Using the spin of an open shell in a 2-RDM bound: 8 electrons in 6 orbitals of the triplet [CH]NO with its O–H6 bond stretched to 2.35 Å

The triplet CH₃NO (SMILES [CH]NO), with its O–H6 bond stretched from 0.97 to 2.35 Å. Bond lengths in Å: N–O 1.47. We keep 8 electrons in 6 localized ROHF/cc-pVDZ orbitals of the triplet, and freeze the other 16. Filled in the mean field: 1 = σ(N–O), 2 = sp(N), 3 = p(O). Half filled: 4 = p(C), 5 = sp(C). Empty: 6 = σ*(N–O).

H = Σ h_pq E_pq + ½ Σ (pq|rs)(E_pq E_rs − δ_qr E_ps), where E_pq = a_p†a_q + b_p†b_q, and a and b annihilate up and down electrons. Our bounds are for this finite model, defined by these rounded integrals, with h_pq = h_qp, (pq|rs) = (qp|rs) = (rs|pq) and all others zero. Repulsion integrals under 15 were replaced by their mean field. All energies are in millihartree.
h11 = −4204, h22 = −3422, h33 = −3530, h44 = −2573, h55 = −2522, h66 = −3392, h12 = −137, h13 = −2, h14 = 141, h15 = −66, h16 = 7, h23 = 64, h24 = −98, h25 = −100, h26 = −102, h34 = 2, h35 = −47, h45 = 27, h46 = −237, h56 = 114
(11|11) = 729, (11|22) = 466, (11|33) = 584, (11|44) = 308, (11|55) = 282, (11|66) = 669, (22|22) = 672, (22|33) = 303, (22|44) = 351, (22|55) = 336, (22|66) = 507, (33|33) = 796, (33|44) = 247, (33|55) = 219, (33|66) = 548, (44|44) = 526, (44|55) = 471, (44|66) = 323, (55|55) = 558, (55|66) = 301, (66|66) = 671
(12|12) = 24, (13|13) = 35, (14|14) = 21, (16|16) = 195, (24|24) = 34, (25|25) = 31, (26|26) = 34, (36|36) = 25, (45|45) = 38, (46|46) = 28
(11|12) = 26, (11|14) = −60, (11|15) = 29, (11|16) = −18, (11|24) = 41, (11|25) = 44, (11|26) = 31, (11|35) = 15, (11|46) = 66, (11|56) = −36, (22|12) = 19, (22|16) = 136, (22|24) = 70, (22|25) = 61, (22|46) = 15, (33|14) = −73, (33|15) = 38, (33|16) = −169, (33|24) = 18, (33|25) = 24, (33|26) = 24, (33|35) = 37, (33|46) = 78, (33|56) = −41, (44|14) = 32, (44|15) = −15, (44|16) = 30, (44|24) = −50, (44|25) = −38, (44|46) = −51, (44|56) = 18, (55|14) = 31, (55|15) = −23, (55|16) = 37, (55|24) = −38, (55|25) = −58, (55|35) = −20, (55|46) = −45, (55|56) = 34, (66|12) = 18, (66|14) = −44, (66|15) = 21, (66|16) = 19, (66|24) = 46, (66|25) = 47, (66|26) = 19, (66|46) = 58, (66|56) = −31
(12|26) = 25, (13|36) = −26, (14|16) = 39, (14|46) = −19, (15|16) = −21, (16|24) = 22, (16|25) = 19, (16|35) = −15, (16|46) = −29, (24|25) = 27, (24|46) = 17, (25|46) = 15

How cheaply can we narrow the window on the energy E of the lowest triplet, and how much comes from its spin alone? The variational 2-RDM (two-electron reduced density matrix) lower bound, or bootstrap, is a semidefinite program. Its unknowns are the one- and two-body moments (expectation values), and it minimizes ⟨H⟩ under conditions that the true state meets. The moments that it finds, the minimizer, need not be those of any state. They can be taken real, and averaged over spin rotations. For an open shell, averaging over rotations makes the program smaller but the bound weaker. We start with the sum rules ⟨N⟩ = 8, ⟨E_pq N⟩ = 8⟨E_pq⟩ and ⟨S²⟩ = 2, and with ⟨O†O⟩ ≥ 0 for every O that removes two electrons (the P condition), adds two (Q) or moves one (G). Our plan from the start is to take the state with Sz = S in place of the average over rotations. In the first step we compare that with some cheap conditions, and then we set a target for the gap. At each later step we try further conditions, going on to larger ones, up to a limit, if none gains much. We shortlist them by their results, and from that list keep the cheapest that meets the target, or else the cheapest that gains at least two thirds as much as the best.

For orbital 1, say, α1 = a1†a1, β1 = b1†b1, α1′ = 1 − α1, n1 = E11, m1 = 2 − n1, q1 = n1 − 1, S1 is its spin, and z1 and s1 project on zero and single occupation. A configuration lists the number of electrons in each orbital. The upper bound comes from a trial state, here the lowest triplet eigenvector, at −16114.127. Its main configurations, with their weights rounded down, are 222110 97.3%, 022112 1.3%, 212111 0.29%, 122111 0.21%, 212021 0.09%, 122012 0.08%. Numbers are computed in floating point unless they are called proved. Proved bounds are rounded outwards. Unproved energies and gains can be off by 1 in their last digit, as we round them so that they add up. Working uses the printed numbers, an expectation value given without working uses the unrounded moments, and a 0 may be a small number rounded.

Step 1. P, Q and G give −16118.791, which leaves a gap of 4.664. We show a few of the moments, rounded, in units of 10⁻⁴. We mostly pick ones that differ a lot from the trial state's, or that a test below depends on.
moment | meaning | trial state | minimizer
m2 | holes in sp(N) | 71 | 152
z1 | σ(N–O) empty | 148 | 171
S1·S4 | spin correlation of σ(N–O) and p(C) | −6 | 21
S1·S5 | spin correlation of σ(N–O) and sp(C) | 8 | 61
S5·S6 | spin correlation of sp(C) and σ*(N–O) | 11 | 41
E61 | an electron from σ(N–O) to σ*(N–O) | 108 | 116
E61² | a pair from σ(N–O) to σ*(N–O) | −2310 | −2429
Against the trial state, the minimizer changes the terms of H that move no electrons by +9.21. Among the others, it saves most on moving a pair from σ(N–O) to σ*(N–O) (−2.33), then an electron from σ(N–O) to σ*(N–O) (−2.26), then a pair from sp(N) to σ*(N–O) (−1.12).

In this step we search separately for inequalities that involve the total spin, and reserve up to two numbered tests for them, even if other kinds of test promise more. To find the other numbered tests, we scan thousands of simple inequalities at the minimizer, and pick a few that it breaks, favouring short ones with a large estimated gain.

(1) While σ(N–O) holds one electron, the other orbitals have spin ½ or 3/2, to make 1 in all. Then S1·S = ½(S² + S1² − (S − S1)²) is 1 or −½. So S1·S ≤ s1.
⟨S1·S⟩ = ⟨¾ s1 + S1·S2 + S1·S3 + S1·S4 + S1·S5 + S1·S6⟩ = ¾(47) + (−5) + 1 + 21 + 61 + (−6) ≈ 107
⟨s1 − S1·S⟩ = 47 − 107 = −60, which is impossible. The trial state gives 13.4. Mixing in 60/73.4 ≈ 82% of the trial state would repair it, so alone it can close at most that much of the gap.

(2) Let T = S3 + S5, the spin of p(O) and sp(C), and R = S − T. They must couple to spin 1, so T·S = ½(S² + T² − R²) is 0 if T² = 0, and otherwise has these ranges: T² = ¾, −½ to 1; T² = 2, −1 to 2. So 4 T² − 3 T·S ≥ 0.
⟨T²⟩ = ⟨¾ s3 + ¾ s5 + 2 S3·S5⟩ = ¾(23) + ¾(9922) + 2(0) ≈ 7459
⟨T·R⟩ = ⟨S1·S3 + S2·S3 + S3·S4 + S3·S6 + S1·S5 + S2·S5 + S4·S5 + S5·S6⟩ = 1 + 1 + 2 + 0 + 61 + (−1) + 2459 + 41 = 2564
With T·S = T² + T·R, ⟨4 T² − 3 T·S⟩ = ⟨T² − 3 T·R⟩ = 7459 − 3(2564) = −233, which is impossible. The trial state gives 8.2.

(3) The spin of sp(C) can couple to σ(N–O) only while that holds one electron, and S1·S5 is −¾ in a singlet and ¼ in a triplet. So S1·S5 ≤ ¼ s1.
⟨¼ s1 − S1·S5⟩ = ¼(47) − 61 ≈ −49, which is impossible. The trial state gives 3.9.

Erdahl's T1 condition is ⟨O†O + OO†⟩ ≥ 0 for any sum O of products of three annihilators. The three-body terms cancel. T2 is like T1, but for products of a creator followed by two annihilators. T2′ extends T2 by letting each of its two squares add its own single annihilators, on any of the same orbitals, to O. Braces limit O to some orbitals. Three sets in braces give the orbitals for each of O's three factors. We can ask that a few orbitals have a positive reduced density matrix, with only the electron numbers and spins that the other orbitals can complete. Its higher moments are new unknowns, shared with any other condition on those orbitals.
A condition's cost is its number of Lagrange multipliers: one for an equation or inequality, and r(r + 1)/2 for each spin block with r rows, which makes 2034 for P, Q and G. Its least eigenvalue is that of its matrix at the current minimizer, in the moments' units, with a row for each distinct product of operators. Its gain is the rise in the bound when we add it and solve again. A density matrix has a row for each allowed state. Higher moments are chosen to make the least eigenvalue as large as possible, even where kept conditions share them.
Instead of averaging over rotations, we can take the member |ψ⟩ of the multiplet with Sz = S. Its up and down moments are then separate unknowns, the sum rules say that N↑ − 5, N↓ − 3 and S₊ = Σ a_p†b_p annihilate it, and each block has one change in Sz instead of one spin.
To search for good orbitals for a type of condition, we estimate the gains of many choices, solve with up to three of the most promising, and list the best. Other candidates may just take the orbitals of a numbered test. In all we solve with 18 conditions, and list 11.
condition | cost | least eigenvalue | gain
(1) alone | 1 | – | 0.143
(3) alone | 1 | – | 0.136
(2) alone | 1 | – | 0.223
(1) for every choice of orbitals | 6 | – | 0.343
density matrix of {1,5} | 14 | −25 | 0.142
(2) for every choice of orbitals | 15 | – | 0.322
T1 on {1,6}{4,5}{1,2,4,5,6} | 336 | −95 | 1.150
T2 on {2,4,5}†{1,6}{1,2,6} | 345 | −89 | 0.894
T1 on {1,2,4,5,6} | 875 | −97 | 1.647
T2′ on {1,2,5,6}†{1,4,6}{1,4,6} | 1159 | −77 | 1.638
P, Q and G for Sz = S | 5772 | – | 4.356
Taking Sz = S gains most in this table, but we put a low cap on the others' cost. Adding all of T1 instead would gain 2.026 at a cost of 2695. As planned, we take Sz = S from now on, and the gap falls to 0.308. We set a target of 0.03.

Step 2. The unit is now 10⁻⁵.
moment | meaning | trial state | minimizer
m3 | holes in p(O) | 128 | 235
q4q5 | excess electrons in p(C) times excess electrons in sp(C) | −100 | −140
α4 − β4 | spin density of p(C) | 98848 | 98730
α5 − β5 | spin density of sp(C) | 99765 | 99656
E61 | an electron from σ(N–O) to σ*(N–O) | 1080 | 1062

The negative eigenvalues of the whole T1 matrix, over spin orbitals, add up to −570 in those units, with most weight on products of the orbitals 445 (12%), 245 (7%), 366 (6%) and 146 (5%). Those of T2 add up to −3417, led by 6†16 (4%), 4†16 (3%), 1†26 (3%) and 6†45 (3%).

(4) This tests the amplitude for moving an electron from σ(N–O) to p(C) with the T1 operators u = a4b4b5, v = b2a4b5 and w = a1b4b5, writing (u,v) for ⟨u†v + vu†⟩.
(u,u) = ⟨α4β4β5 + α4′β4′β5′⟩ = ⟨1 − α4 − β4 − β5 + α4β4 + α4β5 + β4β5⟩ = 100000 − 99374 − 644 − 326 + 269 + 155 + 32 = 112
(v,v) = ⟨β2α4β5 + β2′α4′β5′⟩ = ⟨β2′ − β2′α4 − β2′β5 + α4β5⟩ = 621 − 306 − 225 + 155 = 245
(w,w) = ⟨α1β4β5 + α1′β4′β5′⟩ = ⟨α1′ − α1′β4 − α1′β5 + β4β5⟩ = 1566 − 113 − 74 + 32 = 1411
(u,v) = ⟨b4†b2 − b4†b2α4 − b4†b2β5⟩ = −2725 − (−2585) − 27 = −167
(u,w) = ⟨−a4†a1 + a4†a1β4 + a4†a1β5⟩ = −397 + 59 + (−44) = −382
(v,w) = ⟨−a4†b2†b4a1⟩ = 151
For O = 5u + 2v + w, (O,O) = 25(112) + 4(245) + 1411 + 20(−167) + 10(−382) + 4(151) = −1365, which is impossible. The trial state gives 381.

Spin-resolved P, Q and G count only the part of O|ψ⟩ whose spin equals its Sz = M ≥ 0. With O′ = [S₊, O] and O″ = [S₊, O′], its squared norm is ⟨O†O⟩ − ⟨O′†O′⟩/(2M + 2) + ⟨O″†O″⟩/(2(2M + 2)(2M + 3)).
We solve with 12 conditions, and list 8.
condition | cost | least eigenvalue | gain
(4) with any coefficients | 6 | −47 | 0.028
density matrix of {1,4,6} | 116 | – | 0.023
T2′ on {1,2} | 216 | 15 | 0.000
T1 on {1,4}{2,4}{4,5} | 260 | −70 | 0.065
T1 on {1,2,4,5} | 620 | −72 | 0.070
spin-resolved P | 906 | 0 | 0.000
spin-resolved Q | 906 | −18 | 0.005
spin-resolved G | 3960 | −7.3 | 0.037
We keep T1 on {1,4}{2,4}{4,5}, and the gap falls to 0.243.

Step 3.
moment | meaning | trial state | minimizer
m3 | holes in p(O) | 128 | 211
q4 | excess electrons in p(C) | −28 | 11
α4 − β4 | spin density of p(C) | 98848 | 98754
α5 − β5 | spin density of sp(C) | 99765 | 99696
E61 | an electron from σ(N–O) to σ*(N–O) | 1080 | 1071

The negative eigenvalues of T1 add up to −434, led by 346 (8%), 245 (6%), 166 (6%) and 366 (6%). Those of T2 add up to −2829, led by 6†16 (4%), 1†26 (3%), 6†25 (3%) and 4†16 (3%).

We solve with 23 conditions, and list 12. From a long list like this one we also drop some at random, but never the best of all.
condition | cost | least eigenvalue | gain
T1 on {1,2,3} | 92 | 97429 | 0.000
density matrix of {1,4,6} | 116 | – | 0.025
T2′ on {1,2} | 216 | 14 | 0.000
T1 on {2,4}{4,5}{4,6} | 260 | −17 | 0.008
T1 on {1,2,3,6} | 620 | −25 | 0.036
spin-resolved P | 906 | 0 | 0.000
spin-resolved Q | 906 | −15 | 0.004
T2′ on {1,4,6} | 1896 | −8.2 | 0.004
T2′ on {1,4,6}†{1,4}{5,6} | 2136 | −14 | 0.014
T1 on {1,2,3,4,6} | 2660 | −42 | 0.085
spin-resolved G | 3960 | −8.9 | 0.033
T2 on {1,2,4,6}†{1,4}{1,4,5,6} | 5112 | −17 | 0.031
We keep T1 on {1,2,3,4,6}, and the gap falls to 0.158.

Step 4.
moment | meaning | trial state | minimizer
m3 | holes in p(O) | 128 | 183
q4 | excess electrons in p(C) | −28 | −5
α3 − β3 | spin density of p(O) | 56 | 100
α4 − β4 | spin density of p(C) | 98848 | 98790
E64 | an electron from p(C) to σ*(N–O) | 3474 | 3574
Against the trial state, the minimizer changes the terms of H that move no electrons by +0.574. Among the others, it saves most on moving an electron from σ(N–O) to σ*(N–O) (−0.090), then an electron from p(C) to σ*(N–O) (−0.088), then two electrons from σ(N–O) and p(O) to sp(C) and σ*(N–O) (−0.075).

The negative eigenvalues of T1 add up to −195, led by 256 (9%), 245 (7%), 125 (7%) and 346 (6%). Those of T2 add up to −1348, led by 6†16 (4%), 1†16 (3%), 1†26 (3%) and 2†16 (3%).

We solve with 10 conditions, and list 7.
condition | cost | least eigenvalue | gain
T1 on {1,2,3,6} | 620 | 1.3 | 0.000
spin-resolved P | 906 | 0 | 0.000
spin-resolved Q | 906 | −7.7 | 0.003
T2′ on {1,2,3} | 1896 | 1.6 | 0.000
T1 on {4,5}{2,4,6}{1,3,4,6} | 2660 | −20 | 0.048
spin-resolved G | 3960 | −3.9 | 0.014
T2′ on {1,2,4,6}†{1,2}{1,5,6} | 5970 | −5.9 | 0.004
The last addition has cut the gain of T1 on {1,2,3,6} from 0.036 to 0.000. We keep T1 on {4,5}{2,4,6}{1,3,4,6}, and the gap falls to 0.110.

Step 5.
moment | meaning | trial state | minimizer
m3 | holes in p(O) | 128 | 168
q4 | excess electrons in p(C) | −28 | −7
α4 − β4 | spin density of p(C) | 98848 | 98816
α5 − β5 | spin density of sp(C) | 99765 | 99730
E61E53 | electrons from σ(N–O) to σ*(N–O) and from p(O) to sp(C) | 1930 | 2144

The negative eigenvalues of T1 add up to −76, led by 256 (9%), 346 (8%), 156 (8%) and 125 (7%). Those of T2 add up to −813, led by 6†16 (5%), 1†16 (4%), 1†26 (3%) and 2†36 (3%).

We solve with 10 conditions, and list 8.
condition | cost | least eigenvalue | gain
density matrix of {1,2,4} | 116 | – | 0.000
spin-resolved P | 906 | 1.0 | 0.000
spin-resolved Q | 906 | −4.6 | 0.002
T1 on {1,2,4,5,6} | 2660 | −6.1 | 0.006
spin-resolved G | 3960 | −2.2 | 0.009
all of T1 | 8610 | −13 | 0.044
T2′ on {1,2,4,6} | 9912 | −2.6 | 0.002
T2 on {1,2,3,4,6}†{1,2,3,6}{1,2,3,6} | 13140 | −8.6 | 0.018
We keep all of T1, and the gap falls to 0.066.

Step 6.
moment | meaning | trial state | minimizer
m3 | holes in p(O) | 128 | 154
q4 | excess electrons in p(C) | −28 | −13
α3 − β3 | spin density of p(O) | 56 | 76
α5 − β5 | spin density of sp(C) | 99765 | 99741
E61² | a pair from σ(N–O) to σ*(N–O) | −23100 | −23129

The negative eigenvalues of T2 add up to −349, led by 1†16 (5%), 6†16 (5%), 1†26 (4%) and 2†36 (3%).

We solve with 8 conditions, and list 7.
condition | cost | least eigenvalue | gain
spin-resolved Q | 906 | −1.6 | 0.001
spin-resolved P | 906 | 3.8 | 0.000
T2′ on {1,2,3} | 1896 | 1.3 | 0.000
spin-resolved G | 3960 | −1.1 | 0.005
T2 on {1,2,3,4,6}†{1,2,3,6}{1,2,3,6} | 13140 | −2.8 | 0.005
T2′ on {1,2,3,4,6}†{2,3,6}{1,2,3,6} | 14270 | −3.5 | 0.011
T2 on {1,2,3,4,5,6}†{1,4,6}{1,2,3,4,6} | 35550 | −5.8 | 0.044
We keep T2 on {1,2,3,4,5,6}†{1,4,6}{1,2,3,4,6}, and the gap falls to 0.022.

That meets the target. All three spin-resolved conditions, in place of our additions, would leave 0.268. Leaving out each addition in turn would lose 0.000, 0.000, 0.000, 0.013 and 0.044. So T1 on {1,2,3,4,6}, the costliest that the target can spare, could now be dropped, which would save 2660 and leave a gap of 0.022. For comparison, P, Q and G for Sz = S would leave 0.066 with all of T1 at a cost of 8610, or 0.000 with all of T2′ at a cost of 109632.

For the conditions that we kept, the Lagrange multipliers write H as a constant plus terms with nonnegative expectation values (a sum-of-squares certificate, too long to print). Rounding them and the trial state, checking in exact arithmetic and rounding the result outwards proves −16114.149 ≤ E ≤ −16114.127.
Evaluating the certificate in the trial state shows where the remaining gap is, rounded so as to add up: 0.002 in Q, 0.004 in G, 0.005 in all of T1 and 0.011 in T2 on {1,2,3,4,5,6}†{1,4,6}{1,2,3,4,6}. The other conditions have under 0.001 each.